A ladder of bounds on the lowest ¹A₁, ³B₂ and ³A₁ levels of two electrons on charges 3/2, 3/2, 3/2, 3/2 and 1 (centred square, R = 1.5 bohr)

Two electrons move in the continuum around fixed point charges: X(2), X(3), X(4) and X(5) go round a square, at a distance R from X(1) at its centre, where R = 1.5. In atomic units Ĥ = h₁ + h₂ + 1/r₁₂, with h = −∇²/2 − (3/2)/r_X(1) − (3/2)/r_X(2) − (3/2)/r_X(3) − (3/2)/r_X(4) − 1/r_X(5). Energies omit the Coulomb energy among the centres, (3/2)/1.5 + 3·(9/4)/1.5 + 2·(3/2)/2.121 + 2·(9/4)/2.121 + (3/2)/3 + (9/4)/3 ≈ 10.286. The point group is C2v, with X(1) at (0, 0, −0.11), X(2) at (0, 1.50, −0.11), X(3) at (0, 0, 1.39) and X(5) at (0, 0, −1.61) and the others placed by symmetry. In each of the sectors ¹A₁ (totally symmetric), ³B₂ (transforming like y) and ³A₁, the levels are E₀ ≤ E₁ ≤ …, with each multiplet counted once. Enclose E₀.

Bounds are rounded outwards (lower ones and ρ down, upper ones up). Percentage gaps come from the printed numbers.

The simplest bound unites the centres. With the hydrogen-like g_A = −∇²/2 − 7/r_A, h = (3/14)g_X(1) + (3/14)g_X(2) + (3/14)g_X(3) + (3/14)g_X(4) + (1/7)g_X(5), so dropping the repulsion and filling each g's shells gives at least −49 for singlets (1s²) and −30.625 for triplets (1s 2s). The states of h below −1.58 are counted by the eigenvalues above 1 of its Birman–Schwinger kernel. Expanding that in 1020 Sturmians, with a bound on the rest, shows that eigenvalue number 17 is at most 0.976, so there are only 16: 8×a₁ + 4×b₂ + 3×b₁ + a₂. Gaussian orbitals |i⟩ approximate those, and 4×a₁ + 3×b₂ + b₁ + a₂ more allow for correlation. Bounds on their residuals prove h ≥ Σ eᵢ|i⟩⟨i| − 1.58(1 − P), where P projects on all 25. These are the main ones used below, with their radius about the centre of charge, their mean inverse distance from each kind of centre (which shows where they sit) and their e:

orbital | √⟨r²⟩ | ⟨1/r_X(1)⟩ | ⟨1/r_X(2)⟩ | ⟨1/r_X(3)⟩ | ⟨1/r_X(5)⟩ | e
1a₁ | 1.04 | 1.54 | 0.70 | 0.76 | 0.62 | −4.817
1b₂ | 1.58 | 0.75 | 1.01 | 0.52 | 0.50 | −3.776
2a₁ | 1.55 | 0.78 | 0.53 | 1.36 | 0.59 | −3.650
3a₁ | 1.74 | 0.88 | 0.99 | 0.49 | 0.53 | −3.147
4a₁ | 1.9 | 0.83 | 0.49 | 0.67 | 1.08 | −2.850
2b₂ | 2.1 | 0.55 | 0.54 | 0.58 | 0.47 | −2.306
5a₁ | 2.3 | 0.53 | 0.45 | 0.51 | 0.41 | −2.072

¹A₁ has 12·13/2 (a₁⊗a₁) + 7·8/2 (b₂⊗b₂) + 4·5/2 (b₁⊗b₁) + 2·3/2 (a₂⊗a₂) = 119 configurations. ³B₂ has 12·7 (a₁⊗b₂) + 4·2 (b₁⊗a₂) = 92 configurations. ³A₁ has 12·11/2 (a₁⊗a₁) + 7·6/2 (b₂⊗b₂) + 4·3/2 (b₁⊗b₁) + 2·1/2 (a₂⊗a₂) = 94 configurations. Without repulsion a configuration has its bare energy, the sum of its e. A state with an electron outside P is only known to lie above −4.817 − 1.58 = −6.397, a ceiling on every bound from these orbitals. Bazley's projection restores part of the repulsion: by Cauchy–Schwarz, 1/r₁₂ is at least the operator that is (Q r₁₂ Q)⁻¹ on a set Q of configurations and 0 elsewhere, so that replacement lowers every level.

Alone in Q, a configuration is lifted by 1/⟨r₁₂⟩, which is less than its true ⟨1/r₁₂⟩, while the others stay at their bare energies. The lowest few are:

sector | configuration | bare | ⟨r₁₂⟩ | bare + 1/⟨r₁₂⟩ | ⟨1/r₁₂⟩
¹A₁ | (1a₁)² | −4.817 − 4.817 = −9.634 | 1.333 | −8.88 | 0.993
¹A₁ | 1a₁ 2a₁ | −4.817 − 3.650 = −8.467 | 1.509 | −7.80 | 0.857
¹A₁ | 1a₁ 3a₁ | −4.817 − 3.147 = −7.964 | 1.818 | −7.41 | 0.793
¹A₁ | 1a₁ 4a₁ | −4.817 − 2.850 = −7.667 | 1.932 | −7.15 | 0.730
³B₂ | 1a₁ 1b₂ | −4.817 − 3.776 = −8.593 | 1.998 | −8.09 | 0.573
³B₂ | 1b₂ 2a₁ | −3.776 − 3.650 = −7.426 | 2.142 | −6.96 | 0.525
³B₂ | 1a₁ 2b₂ | −4.817 − 2.306 = −7.123 | 2.203 | −6.67 | 0.524
³B₂ | 1b₂ 3a₁ | −3.776 − 3.147 = −6.923 | 2.709 | −6.55 | 0.450
³A₁ | 1a₁ 2a₁ | −4.817 − 3.650 = −8.467 | 1.933 | −7.95 | 0.590
³A₁ | 1a₁ 3a₁ | −4.817 − 3.147 = −7.964 | 1.928 | −7.45 | 0.587
³A₁ | 1a₁ 4a₁ | −4.817 − 2.850 = −7.667 | 2.025 | −7.17 | 0.565
³A₁ | 1a₁ 5a₁ | −4.817 − 2.072 = −6.889 | 2.381 | −6.47 | 0.483

With Q made of all configurations of the lowest orbitals (11 s in all), each sector's first two levels are bounded as follows:

orbitals | size of Q in ¹A₁ | E₀ ≥ | E₁ ≥ | size of Q in ³B₂ | E₀ ≥ | E₁ ≥ | size of Q in ³A₁ | E₀ ≥ | E₁ ≥
1 | 1 | −8.884 | −8.467 | 0 | −8.593 | −7.426 | 0 | −8.467 | −7.964
2 | 2 | −8.872 | −8.467 | 1 | −8.093 | −7.426 | 0 | −8.467 | −7.964
3 | 4 | −8.861 | −7.964 | 2 | −8.093 | −7.123 | 1 | −7.964 | −7.950
4 | 7 | −8.843 | −7.792 | 3 | −8.075 | −7.123 | 3 | −7.949 | −7.667
6 | 12 | −8.818 | −7.788 | 4 | −8.072 | −7.123 | 6 | −7.933 | −7.443
9 | 20 | −8.816 | −7.781 | 11 | −8.070 | −6.948 | 11 | −7.930 | −7.443
16 | 53 | −8.805 | −7.758 | 35 | −8.058 | −6.937 | 37 | −7.918 | −7.427
20 | 73 | −8.800 | −7.751 | 53 | −8.057 | −6.931 | 53 | −7.915 | −7.426
25 | 119 | −8.785 | −7.732 | 92 | −8.050 | −6.925 | 94 | −7.906 | −7.418

For a normalized ψ of K symmetrized correlated Gaussians, λ = ⟨Ĥ⟩ is an upper bound and r = (Ĥ − λ)ψ is the residual. If λ < ρ ≤ E₁, then (Ĥ − E₀)(Ĥ − ρ) ≥ 0, which gives Temple's E₀ ≥ λ − ‖r‖²/(ρ − λ). Even with half its kinetic energy, h is certified to stay above −6.3. So with T the electrons' kinetic energy and any s > 0, Ĥ + c ≥ (T + s)/2 for c = 12.6 + s/2. Dividing the product by Ĥ + c discounts the residual's short wavelengths, and gives the weighted bound E₀ ≥ λ − μ(ρ + c)/(ρ − λ) for a certified μ ≥ 2⟨r|(T + s)⁻¹|r⟩. Both norms are rounded up far enough to cover the rounding of λ.

¹A₁ has ρ = −7.732, s = 2 and c = 13.6:

K | λ | ‖r‖² | μ | Temple's bound | weighted bound | seconds
4 | −8.645 | 3.62 | 0.193 | −12.61 | −9.886 | 0.1
8 | −8.704 | 2.59 | 0.0779 | −11.37 | −9.175 | 0.3
16 | −8.730 | 1.56 | 0.0265 | −10.30 | −8.886 | 0.7
32 | −8.7399 | 0.993 | 0.00718 | −9.726 | −8.7818 | 1.7
64 | −8.74240 | 0.487 | 0.00135 | −9.225 | −8.75025 | 5.1
128 | −8.74287 | 0.206 | 0.000182 | −8.947 | −8.74393 | 17
256 | −8.742928 | 0.0961 | 2.38×10⁻⁵ | −8.8380 | −8.743067 | 66

In the last row ρ − λ = 1.010928, so the weighted bound subtracts 2.38×10⁻⁵·5.868/1.010928 ≤ 0.000139.

³B₂ has ρ = −6.925, s = 2 and c = 13.6:

K | λ | ‖r‖² | μ | Temple's bound | weighted bound | seconds
4 | −7.957 | 2.77 | 0.123 | −10.65 | −8.753 | 0.1
8 | −8.011 | 2.33 | 0.0550 | −10.16 | −8.350 | 0.3
16 | −8.0314 | 1.45 | 0.0166 | −9.35 | −8.1316 | 0.6
32 | −8.0372 | 0.855 | 0.00412 | −8.806 | −8.0620 | 1.5
64 | −8.03872 | 0.344 | 0.000677 | −8.348 | −8.04278 | 5.0
128 | −8.038959 | 0.178 | 0.000102 | −8.199 | −8.039571 | 18
256 | −8.0389941 | 0.0696 | 1.42×10⁻⁵ | −8.1015 | −8.0390792 | 76

In the last row ρ − λ = 1.1139941, so the weighted bound subtracts 1.42×10⁻⁵·6.675/1.1139941 ≤ 0.0000851.

³A₁ has ρ = −7.418, s = 2 and c = 13.6:

K | λ | ‖r‖² | μ | Temple's bound | weighted bound | seconds
4 | −7.771 | 3.56 | 0.192 | −17.9 | −11.134 | 0.2
8 | −7.847 | 2.58 | 0.0855 | −13.87 | −9.080 | 0.4
16 | −7.880 | 1.69 | 0.0302 | −11.54 | −8.285 | 0.8
32 | −7.890 | 1.03 | 0.00820 | −10.08 | −7.998 | 2.1
64 | −7.8938 | 0.462 | 0.00171 | −8.865 | −7.9161 | 5.9
128 | −7.89446 | 0.226 | 0.000233 | −8.369 | −7.89749 | 20
256 | −7.894538 | 0.101 | 3.23×10⁻⁵ | −8.107 | −7.894958 | 76

In the last row ρ − λ = 0.476538, so the weighted bound subtracts 3.23×10⁻⁵·6.182/0.476538 ≤ 0.000420.

Here are the lower bounds together. In brackets is each one's gap to the best upper bound, relative to the ionization energy (the ion's ground energy, from a separate trial function, less this level's upper bound: −4.816 + 8.742 = 3.926 for ¹A₁, −4.816 + 8.038 = 3.222 for ³B₂, −4.816 + 7.894 = 3.078 for ³A₁).

method | ¹A₁ | ³B₂ | ³A₁
united centres | −49 (1025%) | −30.625 (701%) | −30.625 (738%)
bare | −9.634 (23%) | −8.593 (17%) | −8.467 (19%)
Bazley, one configuration | −8.884 (3.6%) | −8.093 (1.7%) | −7.964 (2.3%)
Bazley, 25 orbitals | −8.785 (1.1%) | −8.050 (0.34%) | −7.906 (0.37%)
Temple | −8.8380 (2.4%) | −8.1015 (1.9%) | −8.107 (6.9%)
weighted | −8.743067 (0.0035%) | −8.0390792 (0.0026%) | −7.894958 (0.014%)
E₀ ∈ | [−8.743067, −8.742928] | [−8.0390792, −8.0389941] | [−7.894958, −7.894538]

³B₂ − ¹A₁ is in [0.7038488, 0.7040729], and the first row whose bound on ³B₂ proves that order is "bare". ³A₁ − ¹A₁ is in [0.847970, 0.848529], and the first row whose bound on ³A₁ proves that order is "bare". Adding at least 10.285 for the centres puts ¹A₁ above 1.541, at least 3.791 above separated centres with one 1s electron on a charge 3/2 and one 1s electron on another charge 3/2 (−9/8 − 9/8 = −2.25). Adding at least 10.285 for the centres puts ³B₂ above 2.245, at least 4.495 above separated centres with one 1s electron on a charge 3/2 and one 1s electron on another charge 3/2. The lowest triplet is ³B₂, as the same methods give ³A₁ ≥ −7.894958, ³B₁ ≥ −7.119 and ³A₂ ≥ −6.470. The last trial functions have these means, which are not bounds (Σ runs over the electrons, and equivalent centres are averaged):

state | kinetic energy | r₁₂ | 1/r₁₂ | Σ1/r_X(1) | Σ1/r_X(2) | Σ1/r_X(3) | Σ1/r_X(5)
¹A₁ | 2.321 | 1.59 | 0.797 | 2.702 | 1.432 | 1.536 | 1.209
³B₂ | 2.839 | 2.14 | 0.531 | 2.152 | 1.734 | 1.255 | 1.098
³A₁ | 2.884 | 2.06 | 0.550 | 2.195 | 1.227 | 2.090 | 1.220